An electron and a repulsive charge in a disc with a harmonic potential: hypervirial bounds

In effective atomic units, H = −½∇² + 1/r + 512r² acts in the 2D continuum region r < 0.25, with ψ = 0 at r = 0.25. States go as e^(imφ). Use moments of the density to locate E, the second level with m = 0, and its force on the wall at r = R = 0.25, meaning −∂E/∂R at fixed potential. Levels are counted within that sector.

Bounds, including intermediate ones, are rounded outwards (lower ones down, upper ones up). Gaps come from the printed numbers.

With r = 0.25x and e = 0.125E, u = √r × (radial function) obeys −u″ + Qu = eu, where Q = −(1/4)/x² + (1/2)/x + 4x². Let ∫u² dx = 1 and w = u′(1)². For g(0) = 0, the commutator with g∂ + ∂g gives ⟨Dg⟩ = g(1)w, where Dg = ½g‴ + 2(e − Q)g′ − Q′g. So
  g = x: w = 2e − ½⟨1/x⟩ − 16⟨x²⟩
  g = x²: w = 4e⟨x⟩ + ½⟨1/x⟩ − 3/2 − 24⟨x³⟩
  g = x³: w = 6e⟨x²⟩ + 4 − (5/2)⟨x⟩ − 32⟨x⁴⟩
  g = x⁴: w = 8e⟨x³⟩ + (27/2)⟨x⟩ − (7/2)⟨x²⟩ − 40⟨x⁵⟩
  g = x⁵: w = 10e⟨x⁴⟩ + 32⟨x²⟩ − (9/2)⟨x³⟩ − 48⟨x⁶⟩
  g = x⁶: w = 12e⟨x⁵⟩ + (125/2)⟨x³⟩ − (11/2)⟨x⁴⟩ − 56⟨x⁷⟩
  g = x⁷: w = 14e⟨x⁶⟩ + 108⟨x⁴⟩ − (13/2)⟨x⁵⟩ − 64⟨x⁸⟩
  g = x⁸: w = 16e⟨x⁷⟩ + (343/2)⟨x⁵⟩ − (15/2)⟨x⁶⟩ − 72⟨x⁹⟩
If Dg > 0 inside and g(1) ≤ 0, the two sides have opposite signs, so no level has that e. Dg is linear in e, so checking two energies excludes all between. The windows below are placed knowing the levels, from local-energy bounds.

g = −2x − x² + 48x³ − 114x⁴ + 97x⁵ − 28x⁶ has g(1) = 0 and
  x·Dg = e(−4x − 4x² + 288x³ − 912x⁴ + 970x⁵ − 336x⁶) + 1/2 + (387/2)x − 1659x² + 3535x³ − (4325/2)x⁴ − 1382x⁵ + 4560x⁶ − 4656x⁷ + 1568x⁸.
At e = 16 that is 1/2 + (259/2)x − 1723x² + 8143x³ − (33509/2)x⁴ + 14138x⁵ − 816x⁶ − 4656x⁷ + 1568x⁸, which stays above 0.14 on 0 < x < 1, coming closest near x = 0.22.
At e = 18 that is 1/2 + (243/2)x − 1731x² + 8719x³ − (37157/2)x⁴ + 16078x⁵ − 1488x⁶ − 4656x⁷ + 1568x⁸, which stays above 0.49 on 0 < x < 1, coming closest near x = 0.
This excludes 16 ≤ e ≤ 18.

g = −4x − x² + 43x³ + 105x⁴ − 708x⁵ + 1149x⁶ − 778x⁷ + 194x⁸ has g(1) = 0 and
  x·Dg = e(−8x − 4x² + 258x³ + 840x⁴ − 7080x⁵ + 13788x⁶ − 10892x⁷ + 3104x⁸) + 3/2 + (347/2)x + 1310x² − (45919/2)x³ + (150045/2)x⁴ − (183439/2)x⁵ + 34128x⁶ + 32529x⁷ − 64344x⁸ + 49792x⁹ − 13968x¹⁰.
At e = 22 that is 3/2 − (5/2)x + 1222x² − (34567/2)x³ + (187005/2)x⁴ − (494959/2)x⁵ + 337464x⁶ − 207095x⁷ + 3944x⁸ + 49792x⁹ − 13968x¹⁰, which stays above 0.66 on 0 < x < 1, coming closest near x = 0.23.
At e = 26 that is 3/2 − (69/2)x + 1206x² − (32503/2)x³ + (193725/2)x⁴ − (551599/2)x⁵ + 392616x⁶ − 250663x⁷ + 16360x⁸ + 49792x⁹ − 13968x¹⁰, which stays above 0.75 on 0 < x < 1, coming closest near x = 0.15.
This excludes 22 ≤ e ≤ 26.

g = −x + 5x² − 17x³ + 270x⁴ − 1692x⁵ + 4827x⁶ − 7366x⁷ + 6263x⁸ − 2808x⁹ + 519x¹⁰ has g(1) = 0 and
  x·Dg = e(−2x + 20x² − 102x³ + 2160x⁴ − 16920x⁵ + 57924x⁶ − 103124x⁷ + 100208x⁸ − 50544x⁹ + 10380x¹⁰) + 3 − (151/2)x + (7375/2)x² − 55073x³ + (618363/2)x⁴ − (1643065/2)x⁵ + (2222367/2)x⁶ − (1369209/2)x⁷ − (114537/2)x⁸ + (932987/2)x⁹ − 450936x¹⁰ + 224640x¹¹ − 45672x¹².
At e = 47 that is 3 − (339/2)x + (9255/2)x² − 59867x³ + (821403/2)x⁴ − (3233545/2)x⁵ + (7667223/2)x⁶ − (11062865/2)x⁷ + (9305015/2)x⁸ − (3818149/2)x⁹ + 36924x¹⁰ + 224640x¹¹ − 45672x¹², which stays above 0.091 on 0 < x < 1, coming closest near x = 0.16.
At e = 52 that is 3 − (359/2)x + (9455/2)x² − 60377x³ + (843003/2)x⁴ − (3402745/2)x⁵ + (8246463/2)x⁶ − (12094105/2)x⁷ + (10307095/2)x⁸ − (4323589/2)x⁹ + 88824x¹⁰ + 224640x¹¹ − 45672x¹², which stays above 0.43 on 0 < x < 1, coming closest near x = 0.04.
This excludes 47 ≤ e ≤ 52.

Local-energy bounds show that the second level is the only one between e = 26 and 47, with the next Δ ≈ 44.7 higher. For each degree of g, linear programs extend chains of excluded windows inwards from those two values until the steps become small, each aimed part of the way to the known level and checked exactly. On what is left, any g with g(1) = 1 puts w between the extremes of Dg.
degree | new windows | e ≥ | e ≤ | gap/Δ | w ≥ | w ≤ | seconds
4 | 0 | 26 | 47 | 0.47 | 41 | 88 | 0.05
6 | 0 | 26 | 47 | 0.47 | 43 | 88 | 0.05
8 | 3 | 28 | 47 | 0.43 | 50 | 88 | 0.1
10 | 10 | 30.5 | 37.7 | 0.16 | 53 | 69 | 0.3
12 | 18 | 32.6 | 35.8 | 0.072 | 58.0 | 64.5 | 0.5
14 | 22 | 33.1 | 34.6 | 0.034 | 59.1 | 62.2 | 0.8
16 | 16 | 33.37 | 34.34 | 0.022 | 59.6 | 61.7 | 0.8
The best of these give 266.9 ≤ E ≤ 274.8, and the force w/(2R³) = w/0.03125 lies between 1907 and 1975.

The eigenfunction has e ≈ 33.86, ⟨1/x⟩ ≈ 4.236, ⟨x⟩ ≈ 0.4825 and ⟨x²⟩ ≈ 0.3110 (uncertified), so the first relation reads w ≈ 67.72 − 2.12 − 4.98 ≈ 60.6.